Two-mode Rabi model with a Kerr term: which of two sectors lies lower

A doublet (σz = ±1, σ₊ = σ₋† = |↑⟩⟨↓|) couples to untruncated oscillators a and b. In units of a's quantum,
H = a†a + b†b + 2.5σz + 0.02a†²a² + 0.3(ab + a†b†)(σ₊ + σ₋).
E₁ is the lowest energy among the states that H connects to |0,0,↑⟩ (no quanta in a, none in b), and E₂ the same for |1,0,↓⟩. Enclose E₂ − E₁.

Bounds are rounded outwards (lower ones down, upper ones up), and pivots are rounded down. Gaps come from the printed numbers.

First sector. abσ₋ annihilates |0,0,↑⟩, and a†b†σ₋ and a†b†σ₊ alternately generate |0,0,↑⟩, |1,1,↓⟩, |2,2,↑⟩, |3,3,↓⟩, |4,4,↑⟩, …. In this chain d(n) = ⟨n|H|n⟩ and β(n) = ⟨n−1|H|n⟩², counting sites from 0.
|2j,2j,↑⟩: d(2j) = 2j + 2j + 2.5 + 0.02(2j)(2j−1) = 0.08j² + 3.96j + 2.5, β(2j) = 0.09(2j)².
|2j+1,2j+1,↓⟩: d(2j+1) = (2j+1) + (2j+1) − 2.5 + 0.02(2j+1)(2j) = 0.08j² + 4.04j − 0.5, β(2j+1) = 0.09(2j+1)².
Thus d = 2.5, −0.5, 6.54, 3.62, 10.74, 7.9, 15.1, 12.34, … and β = 0, 0.09, 0.36, 0.81, 1.44, 2.25, 3.24, 4.41, ….

Second sector. abσ₊ annihilates |1,0,↓⟩, and a†b†σ₊ and a†b†σ₋ alternately generate |1,0,↓⟩, |2,1,↑⟩, |3,2,↓⟩, |4,3,↑⟩, |5,4,↓⟩, ….
|2j+1,2j,↓⟩: d(2j) = (2j+1) + 2j − 2.5 + 0.02(2j+1)(2j) = 0.08j² + 4.04j − 1.5, β(2j) = 0.09(2j+1)(2j).
|2j+2,2j+1,↑⟩: d(2j+1) = (2j+2) + (2j+1) + 2.5 + 0.02(2j+2)(2j+1) = 0.08j² + 4.12j + 5.54, β(2j+1) = 0.09(2j+2)(2j+1).
Thus d = −1.5, 5.54, 2.62, 9.74, 6.9, 14.1, 11.34, 18.62, … and β = 0, 0.18, 0.54, 1.08, 1.8, 2.7, 3.78, 5.04, ….

In the second sector, ψ = (20, −1) has Σψ² = 401 and Σdψ² = −600 + 5.54 = −594.46, and the links subtract 2(20√0.18) ≥ 16.97, so ⟨H⟩ ≤ (−594.46 − 16.97)/401 ≤ −1.524. For any weight q > 0, a link can lower the energy by at most qψ(n)² + (β/q)ψ(n−1)², by a completed square. So H ≥ diag R, with R(n) = d(n) − q(n) − β(n+1)/q(n+1) and q(0) = 0. In the first sector, q(2j) = 1.25(2j) and q(2j+1) = 1.25(2j+1) give
R(2j) = 0.08j² + 3.96j + 2.5 − 1.25(2j) − 0.072(2j+1) = 0.08j² + 1.316j + 2.428,
R(2j+1) = 0.08j² + 4.04j − 0.5 − 1.25(2j+1) − 0.072(2j+2) = 0.08j² + 1.396j − 1.894.
Beyond site 3, R(n) ≥ R(5) = 1.218 ≥ x = −0.583, so there the pivots of H − x, eliminated inwards by p(n) = d(n) − x − β(n+1)/p(n+1), are at least q(n). From q(4) = 5, rounding down:
p(3): 4.203 − 1.44/5 → 3.915
p(2): 7.123 − 0.81/3.915 → 6.916
p(1): 0.083 − 0.36/6.916 → 0.03
p(0): 3.083 − 0.09/0.03 → 0.083
All are positive, so E₁ ≥ −0.583 > −1.524 ≥ E₂.

Conversely, for E₁, ψ = (5, −50, 4, −1) has Σψ² = 2542 and Σdψ² = 62.5 − 1250 + 104.64 + 3.62 = −1079.24, and the links subtract 2(250√0.09 + 200√0.36 + 4√0.81) ≥ 397.2, so ⟨H⟩ ≤ (−1079.24 − 397.2)/2542 ≤ −0.58. For E₂, q(2j) = 1.25(2j+1) and q(2j+1) = 1.25(2j+2) give, for n ≥ 1,
R(2j) = 0.08j² + 4.04j − 1.5 − 1.25(2j+1) − 0.072(2j+1) = 0.08j² + 1.396j − 2.822,
R(2j+1) = 0.08j² + 4.12j + 5.54 − 1.25(2j+2) − 0.072(2j+2) = 0.08j² + 1.476j + 2.896.
Beyond site 3, R(n) ≥ R(4) = 0.29 ≥ x = −1.527, and from q(4) = 6.25:
p(3): 11.267 − 1.8/6.25 → 10.979
p(2): 4.147 − 1.08/10.979 → 4.048
p(1): 7.067 − 0.54/4.048 → 6.933
p(0): 0.027 − 0.18/6.933 → 0.001
Hence 0.941 ≤ E₁ − E₂ ≤ −0.58 + 1.527 = 0.947.

With more digits, and the two gaps' sum relative to the splitting of about 0.945:
last site kept | E₁ | E₂ | both gaps/splitting | decided | time
1 | [−0.68, −0.52] | [−1.52601, −1.52547] | 0.17 | yes | 6 ms
2 | [−0.5814, −0.5797] | [−1.525980, −1.525952] | 0.0018 | yes | 7 ms
3 | [−0.58128, −0.58116] | [−1.52596447, −1.52596415] | 1.3e-4 | yes | 7 ms
4 | [−0.5812160, −0.5812143] | [−1.525964395, −1.525964384] | 1.8e-6 | yes | 7 ms
So −0.9447501 ≤ E₂ − E₁ ≤ −0.9447483 from the last row, against −1 without the coupling. The last row's upper states have ⟨a†a⟩ ≈ 0.999, ⟨b†b⟩ ≈ 0.999 and ⟨σz⟩ ≈ −0.967, against ⟨a†a⟩ ≈ 1.00, ⟨b†b⟩ ≈ 0.00398 and ⟨σz⟩ ≈ −0.993 (uncertified).

With the couplings scaled by λ:
λ | E₂ − E₁
0.25 | [−0.997, −0.996]
0.5 | [−0.987, −0.986]
0.75 | [−0.969, −0.968]
1 | [−0.945, −0.944]
1.25 | [−0.914, −0.913]
1.5 | [−0.877, −0.876]
2 | [−0.781, −0.780]